# Superexchange as a rigorous lower bound: two Ge–H σ bonds of digermane with its Ge2–H6, Ge2–H7 and Ge2–H8 bonds stretched to 2.45 Å

Digermane (Ge₂H₆, SMILES [GeH3][GeH3], with its heavy atoms numbered from the left), with its Ge2–H6, Ge2–H7 and Ge2–H8 bonds stretched from 1.50 to 2.45 Å. We keep 4 electrons in 4 atom-centred combinations of RHF/def2-SVP orbitals, and freeze the other 66. They are 1 = p(Ge2→H7), 2 = s(H7), 3 = p(Ge2→H8), 4 = s(H8). Only the Coulomb integrals (pp|qq) are kept, and the mean field of the others is included in h.

H = Σ h_pq E_pq + ½ Σ (pq|rs) (E_pq E_rs − δ_qr E_ps), where E_pq = a†_p↑ a_q↑ + a†_p↓ a_q↓. It is defined by these rounded integrals, in units of 10 millihartree, with h_pq = h_qp and (pq|rs) = (qp|rs) = (rs|pq). Any others are zero.
h11 = −108, h22 = −107, h33 = −108, h44 = −107, h12 = −10, h13 = −3, h34 = −10
(11|11) = 38, (11|22) = 26, (11|33) = 32, (11|44) = 20, (22|22) = 61, (22|33) = 20, (22|44) = 14, (33|33) = 38, (33|44) = 26, (44|44) = 61

Proved bounds are rounded outwards, and the gaps between them come from the printed numbers. Means, estimates and other approximate numbers below are rounded one at a time, so a list of them can miss its exact total in the last digit, and one that shows as zero may just be small. The bounds and gains that are used to compare choices come from unrounded coefficients, so a proof with rounded ones can differ from them. Choices that are combined are tuned again together, so their gains do not simply add.

The aim is to bound the lowest energy E of 4 electrons from below, starting from the limit of weak hopping. Write n_p = E_pp, T_pq = E_pq + E_qp and S_p for the spin in orbital p, with numbers in place of subscripts, as in T12.

## Charges, spins and hops

H = D − 10 T12 − 3 T13 − 10 T34,
where D depends only on the occupations. It is Σ h_pp n_p, plus (pp|pp) for each doubly occupied orbital, plus (pp|qq) n_p n_q for each p < q.

Writing the occupations of orbitals 1 to 4 in a row, D is lowest for 1111, where it is −292. If the hops t T_pq between two singly occupied orbitals lead to occupations that are higher by Δ and Δ′, second-order perturbation theory lowers their singlet by J ≈ 2t²/Δ + 2t²/Δ′. That is Anderson's superexchange, which is an estimate and not a bound.

| hop | t | rise in D | estimated J |
| --- | --- | --- | --- |
| T12 | −10 | 29 (to 2011), 18 (to 0211) | 18.01 |
| T13 | −3 | 6 (to 2101), 6 (to 0121) | 6.00 |
| T34 | −10 | 29 (to 1120), 18 (to 1102) | 18.01 |

## A trial state

H is small enough to diagonalize numerically, so we use the ground state to choose the total spin and up to six ways to pair the spins. Start from a spin state Φ with the occupations 1111, creating the electrons in the order of their orbitals. A bracket [pq] means that the spins of p and q are ↑↓ − ↓↑. Then mix in the hops, with amplitudes that are tuned between 0 and twice the estimate −t/Δ, and rounded:
Φ = [12][34]
X = 0.29 E12 + 0.4 E21 + 0.16 E13 + 0.16 E31 + 0.29 E34 + 0.4 E43
ψ = (1 + X + X²/2) Φ
Summing exactly over its determinants gives, for the main couplings and hops,
⟨S1·S2⟩ ≈ −0.58, ⟨S1·S3⟩ ≈ −0.01, ⟨S3·S4⟩ ≈ −0.58
⟨T12⟩ ≈ 1.59, ⟨T13⟩ ≈ 0.21, ⟨T34⟩ ≈ 1.59
The hops contribute −32.35 to its energy and the rest of H −282.58, both rounded up, so E ≤ −314.93.

## Completing the square on each hop

When orbitals p and q hold two electrons, T_pq connects only their singlet |s⟩ to |20⟩ and |02⟩, each with the amplitude √2. For any α, α′ > 0 take the vectors x = α|20⟩ + √2 t|s⟩ and y = α′|02⟩ + √2 t|s⟩. The nonnegative operator xx†/α + yy†/α′ is then that part of t T_pq, plus α|20⟩⟨20| + α′|02⟩⟨02| + J|s⟩⟨s|. When they hold one or three electrons, T_pq has the eigenvalues ±1, so t T_pq + |t| ≥ 0. Altogether,
t T_pq ≥ −F(n_p, n_q) − J |s⟩⟨s|, with J = 2t²/α + 2t²/α′,
where F(2, 0) = α, F(0, 2) = α′, F = |t| when n_p + n_q is odd, and F = 0 otherwise. On singly occupied orbitals |s⟩⟨s| = ¼ − S_p·S_q.

A larger α gives a smaller J, but it is taken from the energy of the ionic occupations, which mustn't sink below the rest. So α can be about Δ, less |t| for each other hop that the transfer leaves with an odd number of electrons, plus the spin energy that the transfer destroys. Occupations with two transfers limit the sum of two α, and at a fixed sum, Σ t²/α is least with each α in proportion to |t|. These values were tuned numerically, and each J is rounded up. To allow for rounding, the tuning for a proof keeps 1.5 millihartree to spare on all the occupations but those of Φ.

| hop | Σ of the sizes of the other hops at its ends | α | α′ | J |
| --- | --- | --- | --- | --- |
| T12 | 3 | 33 | 29 | 12.96 |
| T13 | 20 | 5.8 | 5.8 | 6.21 |
| T34 | 3 | 33 | 29 | 12.96 |

Now H is at least D − Σ F plus spin terms. These are −J/4 for each hop whose orbitals are both singly occupied, and the Heisenberg model
12.96 S1·S2 + 6.21 S1·S3 + 12.96 S3·S4

## Bounding the spins

Each S_p·S_q lies between −¾ and ¼, which gives about −24.10. But a spin can't satisfy all its couplings at once, so split the model into clusters and bound each whole. Three spins with the couplings a, b and c have their lowest doublet at −(a + b + c)/4 − ½ √(a² + b² + c² − ab − bc − ca), because adding (a + b + c)/4 leaves an operator whose square is constant on doublets. The formula for three spins also gives the lowest singlet of four spins, with a, b, c = J12 + J34, J13 + J24, J14 + J23 in terms of their couplings. Every level of four spins that isn't a singlet appears among the four states with one spin down.

- 12.96 S1·S2 + 6.21 S1·S3 + 12.96 S3·S4 has a, b, c = 25.92, 6.21, 0, so the lowest singlet is near −19.75, the lowest state with one spin down near −8.74 and the state with all spins up near 8.03. It is at least −19.76.

With −J/4 for each hop between lone spins, summed and rounded down, the spin terms in 1111 are at least −19.76 − 8.04 = −27.8.

## Checking the occupations

An empty or doubly occupied orbital has no spin, so it drops out of its clusters, and what is left of each is bounded in the same way, rounding down. What remains is a classical problem: to find the lowest total among the 19 ways to occupy the orbitals. The closest contenders are these.

| occupations | D − D(1111) | Σ F | spin terms, at least | total |
| --- | --- | --- | --- | --- |
| 1111 | 0 | 0 | −27.8 | −27.8 |
| 1102 and one more with the same numbers | 18 | 32 | −12.96 | −26.96 |
| 2011 and one more with the same numbers | 29 | 36 | −12.96 | −19.96 |
| 2002 and one more with the same numbers | 41 | 67.8 | 0 | −26.8 |

The other 12 have totals of at least −19.8. Hence E ≥ −292 − 27.8 = −319.8.

The lower bound is at most 4.87 below the upper bound. Evaluating each nonnegative part in ψ shows where that slack lies.

| part | slack |
| --- | --- |
| the squares for T12 | 0.75 |
| the squares for T13 | 1.50 |
| the squares for T34 | 0.75 |
| the bounds on the spin terms | 0.16 |
| occupations whose total isn't the lowest | 1.71 |

## Letting α depend on the other orbitals

A transfer can cost much less once other electrons have moved, and a single α has to respect the cheapest case. The least rise in D for each of the main hops between lone spins, first from 1111 and then from any occupations with one electron at each of its ends, is: T12, 18 and 12; T13, 6 and −6; T34, 18 and 12.

The other orbitals' occupations commute with T_pq, so its squares may depend on them. When they differ from those in 1111, use other values β and β′ in place of α and α′. The singlet then costs 2t²/β + 2t²/β′, and any excess over J, rounded up, becomes F(1, 1).

With everything optimized again and nothing rounded, the bound would be about −319.47 without any β. From there, using β for one hop would gain (computed, not proved): T12, 1.12; T13, 1.85; T34, 1.12. Doing it for all of these would gain 2.13. A hop can help with others though not alone, so start from all of them, and leave out each in turn, smallest gain first, if nine tenths of that total remains. Do it for T13 and T34.

| hop | α | α′ | J | β, β′ and F(1, 1) |
| --- | --- | --- | --- | --- |
| T12 | 38 | 27 | 12.68 | none |
| T13 | 11 | 11 | 3.28 | 0.58, 0.82, 49.71 |
| T34 | 38 | 27 | 12.68 | 37, 27, 0.14 |

The clusters become
- 12.68 S1·S2 + 3.28 S1·S3 + 12.68 S3·S4 has a, b, c = 25.36, 3.28, 0, so the lowest singlet is near −19.10, the lowest state with one spin down near −7.37 and the state with all spins up near 7.16. It is at least −19.11.

With −J/4 for each hop between lone spins, summed and rounded down, the spin terms in 1111 are at least −19.11 − 7.16 = −26.27.

| occupations | D − D(1111) | Σ F | spin terms, at least | total |
| --- | --- | --- | --- | --- |
| 1111 | 0 | 0 | −26.27 | −26.27 |
| 2101 and one more with the same numbers | 6 | 31 | 0 | −25 |
| 1102 | 18 | 30 | −12.68 | −24.68 |
| 0211 | 18 | 30.14 | −12.68 | −24.82 |
| 1120 | 29 | 41 | −12.68 | −24.68 |
| 2011 | 29 | 41.14 | −12.68 | −24.82 |
| 0220 | 41 | 64.82 | 0 | −23.82 |
| 2002 | 41 | 65.58 | 0 | −24.58 |
| 1210 and one more with the same numbers | 47 | 69.71 | −3.28 | −25.99 |

The other 8 have totals of at least −12. Hence E ≥ −292 − 26.27 = −318.27.

The lower bound is at most 3.34 below the upper bound. Evaluating each nonnegative part in ψ shows where that slack lies.

| part | slack |
| --- | --- |
| the squares for T12 | 0.61 |
| the squares for T13 | 0.89 |
| the squares for T34 | 0.61 |
| the bounds on the spin terms | 0.03 |
| occupations whose total isn't the lowest | 1.18 |
| rounding of the total and of the rows above | 0.02 |

## Result

So −318.27 ≤ E ≤ −314.93 is proved for this Hamiltonian. The window is 3.34 wide (about 33 millihartree). Diagonalizing in floating point gives E ≈ −315.73, which isn't part of the proof.

# The same method for 6 electrons in 5 orbitals of isoxazole with its C1–H6 bond stretched to 2.05 Å

Isoxazole (C₃H₃NO, SMILES c1cnoc1, with its heavy atoms numbered from the left), with its C1–H6 bond stretched from 1.07 to 2.05 Å. Bond lengths in Å: C1–C5 1.36. We keep 6 electrons in 5 atom-centred combinations of RHF/6-31G* orbitals, and freeze the other 30. They are 1 = sp(C1→H6), 2 = s(H6), 3 = p(O), 4 = p(C1), 5 = p(C5). Only the Coulomb integrals (pp|qq) and the larger exchange integrals (pq|pq) are kept, and the mean field of the others is included in h.

H = Σ h_pq E_pq + ½ Σ (pq|rs) (E_pq E_rs − δ_qr E_ps), where E_pq = a†_p↑ a_q↑ + a†_p↓ a_q↓. It is defined by these rounded integrals, in units of 5 millihartree, with h_pq = h_qp and (pq|rs) = (qp|rs) = (rs|pq). Any others are zero.
h11 = −427, h22 = −301, h33 = −434, h44 = −404, h55 = −377, h12 = −23, h34 = 8, h35 = −32, h45 = −32
(11|11) = 135, (11|22) = 64, (11|33) = 42, (11|44) = 105, (11|55) = 59, (22|22) = 130, (22|33) = 26, (22|44) = 48, (22|55) = 34, (33|33) = 154, (33|44) = 48, (33|55) = 68, (44|44) = 112, (44|55) = 65, (55|55) = 119
(14|14) = 9

The aim is to bound the lowest energy E of 6 electrons from below, starting from the limit of weak hopping.

## Charges, spins and hops

An exchange integral K = (pq|pq) contributes −2K S_p·S_q − ½ K n_p n_q, and also moves a pair between the occupations (n_p, n_q) = (2, 0) and (0, 2) with the amplitude K. Adding K to the energy of each of those two makes that pair hopping a square. Dropping these squares leaves
H ≥ D − 23 T12 + 8 T34 − 32 T35 − 32 T45 − 18 S1·S4,
where D depends only on the occupations. It is Σ h_pp n_p, plus (pp|pp) for each doubly occupied orbital, plus ((pp|qq) − ½ K) n_p n_q for each p < q, less K where they hold (2, 0) or (0, 2).

Writing the occupations of orbitals 1 to 5 in a row, D is lowest for 11211, where it is −1484.5.

| hop | t | rise in D | estimated J |
| --- | --- | --- | --- |
| T12 | −23 | 54.5 (to 20211), 82.5 (to 02211) | 32.24 |
| T34 | 8 | 65.5 (to 11121) | none |
| T35 | −32 | 64 (to 11112) | none |
| T45 | −32 | 35.5 (to 11220), 65.5 (to 11202) | 88.96 |

## A trial state

H is small enough to diagonalize numerically, so we use the ground state to choose the total spin and up to six ways to pair the spins. Start from a spin state Φ with the occupations 11211, creating the electrons in the order of their orbitals. A bracket [pq] means that the spins of p and q are ↑↓ − ↓↑. Then mix in the hops, with amplitudes that are tuned between 0 and twice the estimate −t/Δ, and rounded:
Φ = 5[12][45] − [14][25]
X = 0.32 E12 + 0.27 E21 − 0.24 E43 + 0.39 E53 + 0.55 E45 + 0.33 E54
ψ = (1 + X + X²/2) Φ
Summing exactly over its determinants gives, for the main couplings and hops,
⟨S1·S2⟩ ≈ −0.62, ⟨S1·S4⟩ ≈ 0.06, ⟨S4·S5⟩ ≈ −0.45
⟨T12⟩ ≈ 1.40, ⟨T35⟩ ≈ 0.77, ⟨T45⟩ ≈ 1.61
The hops contribute −113.56 to its energy and the rest of H −1454.05, both rounded up, so E ≤ −1567.61.

## Completing the square on each hop

These values were tuned numerically, and each J is rounded up.

| hop | Σ of the sizes of the other hops at its ends | α | α′ | J |
| --- | --- | --- | --- | --- |
| T12 | 0 | 82 | 73 | 27.4 |
| T34 | 64 | 13 | 13 | 19.7 |
| T35 | 40 | 29 | 274 | 78.1 |
| T45 | 40 | 79 | 78 | 52.19 |

A hop that has an odd number of electrons in 11211 itself would lose a whole |t| there. But its two values of F need only have a product of at least t², so move most of the cost to the other side:
T34: F(1, 2) = 21 and F(2, 1) = 3.05
T35: F(1, 2) = 55 and F(2, 1) = 18.62

Now H is at least D − Σ F plus spin terms. These are −J/4 for each hop whose orbitals are both singly occupied, and the Heisenberg model
27.4 S1·S2 − 18 S1·S4 + 19.7 S3·S4 + 78.1 S3·S5 + 52.19 S4·S5

## Bounding the spins

In 11211 only orbitals 1, 2, 4 and 5 have spins, so concentrate on the couplings among those, and bound each of the others by itself. Each S_p·S_q lies between −¾ and ¼, which gives about −64.19. But a spin can't satisfy all its couplings at once, so split the model into clusters and bound each whole.

- 27.4 S1·S2 − 18 S1·S4 + 52.19 S4·S5 has a, b, c = 79.59, −18, 0, so the lowest singlet is near −60.37, the lowest state with one spin down near −33.56 and the state with all spins up near 15.40. It is at least −60.38.

With −J/4 for each hop between lone spins, summed and rounded down, the spin terms in 11211 are at least −60.38 − 19.9 = −80.28.

## Checking the occupations

What remains is a classical problem: to find the lowest total among the 45 ways to occupy the orbitals. The closest contenders are these.

| occupations | D − D(11211) | Σ F | spin terms, at least | total |
| --- | --- | --- | --- | --- |
| 11211 | 0 | 21.67 | −80.28 | −101.95 |
| 11220 | 35.5 | 108 | −27.4 | −99.9 |
| 20211 | 54.5 | 103.67 | −52.2 | −101.37 |
| 21102 | 64.5 | 164 | 0 | −99.5 |
| 21111 | 69.5 | 23 | −150.01 | −103.51 |
| 02220 | 81.5 | 181 | 0 | −99.5 |
| 02121 | 102.5 | 126 | −78.11 | −101.61 |
| 21012 | 236.5 | 337 | 0 | −100.5 |
| 02022 | 260.5 | 360 | 0 | −99.5 |

The other 36 have totals of at least −93.01. Hence E ≥ −1484.5 − 103.51 = −1588.01.

The lower bound is at most 20.40 below the upper bound.

| part | slack |
| --- | --- |
| the squares for T12 | 2.88 |
| the squares for T34 | 0.46 |
| the squares for T35 | 2.54 |
| the squares for T45 | 3.76 |
| the squares for pair hopping | 0.28 |
| the bounds on the spin terms | 0.12 |
| occupations whose total isn't the lowest | 10.35 |
| rounding of the total and of the rows above | 0.01 |

## Letting α depend on the other orbitals

The least rise in D for each of the main hops between lone spins, first from 11211 and then from any occupations with one electron at each of its ends, is: T12, 54.5 and 18; T45, 35.5 and −39.

The other orbitals' occupations commute with T_pq, so its squares may depend on them. When they differ from those in 11211, use other values β and β′ in place of α and α′.

With everything optimized again and nothing rounded, the bound would be about −1585.51 without any β. From there, using β for one hop would gain (computed, not proved): T12, 2.60; T45, 5.24. Doing it for all of these would gain 8.10. A hop can help with others though not alone, so start from all of them, and leave out each in turn, smallest gain first, if nine tenths of that total remains. Do it for T12 and T45.

| hop | α | α′ | J | β, β′ and F(1, 1) |
| --- | --- | --- | --- | --- |
| T12 | 69 | 97 | 26.25 | 99, 63, 1.24 |
| T34 | 15 | 52 | 11 | none |
| T35 | 34 | 237 | 68.88 | none |
| T45 | 66 | 115 | 48.84 | 76, 61, 11.69 |

T34: F(1, 2) = 30 and F(2, 1) = 2.14
T35: F(1, 2) = 64 and F(2, 1) = 16

The clusters become
- 26.25 S1·S2 − 18 S1·S4 + 48.84 S4·S5 has a, b, c = 75.09, −18, 0, so the lowest singlet is near −57.03, the lowest state with one spin down near −31.42 and the state with all spins up near 14.27. It is at least −57.04.

With −J/4 for each hop between lone spins, summed and rounded down, the spin terms in 11211 are at least −57.04 − 18.78 = −75.82.

| occupations | D − D(11211) | Σ F | spin terms, at least | total |
| --- | --- | --- | --- | --- |
| 11211 | 0 | 18.14 | −75.82 | −93.96 |
| 11220 | 35.5 | 101.24 | −26.26 | −92 |
| 20211 | 54.5 | 98.83 | −48.84 | −93.17 |
| 21102 | 64.5 | 156 | 0 | −91.5 |
| 11121 | 65.5 | 63.24 | −95.14 | −92.88 |
| 11202 | 65.5 | 131.24 | −26.26 | −92 |
| 21111 | 69.5 | 34.69 | −128.72 | −93.91 |
| 02220 | 81.5 | 173 | 0 | −91.5 |
| 02211 | 82.5 | 126.83 | −48.84 | −93.17 |
| 20202 | 83.5 | 175 | 0 | −91.5 |

The other 35 have totals of at least −91.5. Hence E ≥ −1484.5 − 93.96 = −1578.46.

The lower bound is at most 10.85 below the upper bound.

| part | slack |
| --- | --- |
| the squares for T12 | 2.96 |
| the squares for T34 | 0.26 |
| the squares for T35 | 1.65 |
| the squares for T45 | 2.28 |
| the squares for pair hopping | 0.28 |
| the bounds on the spin terms | 0.10 |
| occupations whose total isn't the lowest | 3.32 |

## Result

So −1578.46 ≤ E ≤ −1567.61 is proved for this Hamiltonian. The window is 10.85 wide (about 54 millihartree). Diagonalizing in floating point gives E ≈ −1571.49, which isn't part of the proof.

# The same method for two Ga–H σ bonds and one empty orbital of the molecule [F][GaH2] with its Ga–H3 and Ga–H4 bonds stretched to 2.45 Å

The molecule FGaH₂ (SMILES [F][GaH2]), with its Ga–H3 and Ga–H4 bonds stretched from 1.54 to 2.45 Å. We keep 4 electrons in 5 atom-centred combinations of RHF/def2-SVP orbitals, and freeze the other 38. They are 1 = sp(Ga→H4), 2 = s(H4), 3 = sp(Ga→H3), 4 = s(H3), 5 = p(Ga). Only the Coulomb integrals (pp|qq) and the larger exchange integrals (pq|pq) are kept, and the mean field of the others is included in h.

H = Σ h_pq E_pq + ½ Σ (pq|rs) (E_pq E_rs − δ_qr E_ps), where E_pq = a†_p↑ a_q↑ + a†_p↓ a_q↓. It is defined by these rounded integrals, in units of 5 millihartree, with h_pq = h_qp and (pq|rs) = (qp|rs) = (rs|pq). Any others are zero.
h11 = −216, h22 = −217, h33 = −216, h44 = −217, h55 = −180, h12 = −23, h13 = −23, h14 = 3, h23 = 3, h24 = −4, h34 = −23
(11|11) = 83, (11|22) = 56, (11|33) = 56, (11|44) = 34, (11|55) = 61, (22|22) = 131, (22|33) = 34, (22|44) = 24, (22|55) = 39, (33|33) = 83, (33|44) = 56, (33|55) = 61, (44|44) = 131, (44|55) = 39, (55|55) = 63
(15|15) = 8, (35|35) = 8

The aim is to bound the lowest energy E of 4 electrons from below, starting from the limit of weak hopping.

## Charges, spins and hops

An exchange integral K = (pq|pq) contributes −2K S_p·S_q − ½ K n_p n_q, and also moves a pair between the occupations (n_p, n_q) = (2, 0) and (0, 2) with the amplitude K. Adding K to the energy of each of those two makes that pair hopping a square. Dropping these squares leaves
H ≥ D − 23 T12 − 23 T13 + 3 T14 + 3 T23 − 4 T24 − 23 T34 − 16 S1·S5 − 16 S3·S5,
where D depends only on the occupations. It is Σ h_pp n_p, plus (pp|pp) for each doubly occupied orbital, plus ((pp|qq) − ½ K) n_p n_q for each p < q, less K where they hold (2, 0) or (0, 2).

Writing the occupations of orbitals 1 to 5 in a row, D is lowest for 11110, where it is −606.

| hop | t | rise in D | estimated J |
| --- | --- | --- | --- |
| T12 | −23 | 52 (to 20110), 42 (to 02110) | 45.54 |
| T13 | −23 | 19 (to 21010), 19 (to 01210) | 111.37 |
| T14 | 3 | 74 (to 21100), 64 (to 01120) | 0.52 |
| T23 | 3 | 64 (to 12010), 74 (to 10210) | 0.52 |
| T24 | −4 | 107 (to 12100), 107 (to 10120) | 0.60 |
| T34 | −23 | 52 (to 11200), 42 (to 11020) | 45.54 |

## A trial state

H is small enough to diagonalize numerically, so we use the ground state to choose the total spin and up to six ways to pair the spins. Start from a spin state Φ with the occupations 11110, creating the electrons in the order of their orbitals. A bracket [pq] means that the spins of p and q are ↑↓ − ↓↑. Then mix in the hops, with amplitudes that are tuned between 0 and twice the estimate −t/Δ, and rounded:
Φ = 10[12][34] + 3[13][24]
X = 0.31 E12 + 0.37 E21 + 0.36 E13 + 0.36 E31 − 0.09 E41 − 0.09 E23 + 0.01 E24 + 0.01 E42 + 0.31 E34 + 0.37 E43
ψ = (1 + X + X²/2) Φ
Summing exactly over its determinants gives, for the main couplings and hops,
⟨S1·S2⟩ ≈ −0.52, ⟨S1·S3⟩ ≈ −0.14, ⟨S3·S4⟩ ≈ −0.52
⟨T12⟩ ≈ 1.39, ⟨T13⟩ ≈ 0.74, ⟨T34⟩ ≈ 1.39
The hops contribute −79.90 to its energy and the rest of H −585.93, both rounded up, so E ≤ −665.83.

## Completing the square on each hop

These values were tuned numerically, and each J is rounded up.

| hop | Σ of the sizes of the other hops at its ends | α | α′ | J |
| --- | --- | --- | --- | --- |
| T12 | 33 | 58 | 58 | 36.49 |
| T13 | 52 | 49 | 49 | 43.19 |
| T14 | 73 | 45 | 35 | 0.92 |
| T23 | 73 | 35 | 45 | 0.92 |
| T24 | 52 | 8.5 | 8.5 | 7.53 |
| T34 | 33 | 58 | 58 | 36.49 |

Now H is at least D − Σ F plus spin terms. These are −J/4 for each hop whose orbitals are both singly occupied, and the Heisenberg model
36.49 S1·S2 + 43.19 S1·S3 + 0.92 S1·S4 − 16 S1·S5 + 0.92 S2·S3 + 7.53 S2·S4 + 36.49 S3·S4 − 16 S3·S5

## Bounding the spins

In 11110 only orbitals 1, 2, 3 and 4 have spins, so concentrate on the couplings among those, and bound each of the others by itself. Each S_p·S_q lies between −¾ and ¼, which gives about −94.16. But a spin can't satisfy all its couplings at once, so split the model into clusters and bound each whole.

- 36.49 S1·S2 + 43.19 S1·S3 + 0.92 S1·S4 + 0.92 S2·S3 + 7.53 S2·S4 + 36.49 S3·S4 has a, b, c = 72.98, 50.72, 1.84, so the lowest singlet is near −62.90, the lowest state with one spin down near −37.86 and the state with all spins up near 31.39. It is at least −62.91.

With −J/4 for each hop between lone spins, summed and rounded down, the spin terms in 11110 are at least −62.91 − 31.39 = −94.3.

## Checking the occupations

What remains is a classical problem: to find the lowest total among the 45 ways to occupy the orbitals. The closest contenders are these.

| occupations | D − D(11110) | Σ F | spin terms, at least | total |
| --- | --- | --- | --- | --- |
| 11110 | 0 | 0 | −94.3 | −94.3 |
| 21010 and one more with the same numbers | 19 | 101 | −7.54 | −89.54 |
| 20020 and one more with the same numbers | 82 | 173.5 | 0 | −91.5 |
| 02020 | 96 | 186 | 0 | −90 |
| 20200 | 116 | 206 | 0 | −90 |

The other 38 have totals of at least −85.5. Hence E ≥ −606 − 94.3 = −700.3.

The lower bound is at most 34.47 below the upper bound.

| part | slack |
| --- | --- |
| the squares for T12 | 5.35 |
| the squares for T13 | 6.36 |
| the squares for T34 | 5.35 |
| the squares for the weaker hops | 10.25 |
| the squares for pair hopping | 1.73 |
| the bounds on the spin terms | 0.64 |
| occupations whose total isn't the lowest | 4.78 |
| rounding of the total and of the rows above | 0.01 |

## Letting α depend on the other orbitals

The least rise in D for each of the main hops between lone spins, first from 11110 and then from any occupations with one electron at each of its ends, is: T12, 42 and 30; T13, 19 and −25; T14, 64 and 32; T23, 64 and 32; T24, 107 and 63; T34, 42 and 30.

The other orbitals' occupations commute with T_pq, so its squares may depend on them. When they differ from those in 11110, use other values β and β′ in place of α and α′.

With everything optimized again and nothing rounded, the bound would be about −699.30 without any β. From there, using β for one hop would gain (computed, not proved): T12, 4.99; T13, 8.15; T14, 0.01; T23, 0.01; T24, 3.63; T34, 4.99. Doing it for all of these would gain 8.92. A hop can help with others though not alone, so start from all of them, and leave out each in turn, smallest gain first, if nine tenths of that total remains. Do it for T13.

| hop | α | α′ | J | β, β′ and F(1, 1) |
| --- | --- | --- | --- | --- |
| T12 | 71 | 62 | 31.97 | none |
| T13 | 47 | 47 | 45.03 | 19, 19, 66.34 |
| T14 | 29 | 28 | 1.27 | none |
| T23 | 28 | 29 | 1.27 | none |
| T24 | 14 | 14 | 4.58 | none |
| T34 | 71 | 62 | 31.97 | none |

The clusters become
- 31.97 S1·S2 + 45.03 S1·S3 + 1.27 S1·S4 + 1.27 S2·S3 + 4.58 S2·S4 + 31.97 S3·S4 has a, b, c = 63.94, 49.61, 2.54, so the lowest singlet is near −56.84, the lowest state with one spin down near −37.79 and the state with all spins up near 29.02. It is at least −56.85.

With −J/4 for each hop between lone spins, summed and rounded down, the spin terms in 11110 are at least −56.85 − 29.03 = −85.88.

| occupations | D − D(11110) | Σ F | spin terms, at least | total |
| --- | --- | --- | --- | --- |
| 11110 | 0 | 0 | −85.88 | −85.88 |
| 21010 and one more with the same numbers | 19 | 99 | −4.59 | −84.59 |
| 11020 and one more with the same numbers | 42 | 95 | −31.98 | −84.98 |
| 20110 and one more with the same numbers | 52 | 104 | −31.98 | −83.98 |
| 11101 and one more with the same numbers | 76 | 96.34 | −66.6 | −86.94 |
| 20020 and one more with the same numbers | 82 | 166 | 0 | −84 |
| 02020 | 96 | 180 | 0 | −84 |
| 20200 | 116 | 200 | 0 | −84 |

The other 32 have totals of at least −70.38. Hence E ≥ −606 − 86.94 = −692.94.

The lower bound is at most 27.11 below the upper bound.

| part | slack |
| --- | --- |
| the squares for T12 | 3.45 |
| the squares for T13 | 6.04 |
| the squares for T34 | 3.45 |
| the squares for the weaker hops | 8.53 |
| the squares for pair hopping | 1.73 |
| the bounds on the spin terms | 1.00 |
| occupations whose total isn't the lowest | 2.90 |
| rounding of the total and of the rows above | 0.01 |

## Result

So −692.94 ≤ E ≤ −665.83 is proved for this Hamiltonian. The window is 27.11 wide (about 136 millihartree). Diagonalizing in floating point gives E ≈ −668.47, which isn't part of the proof.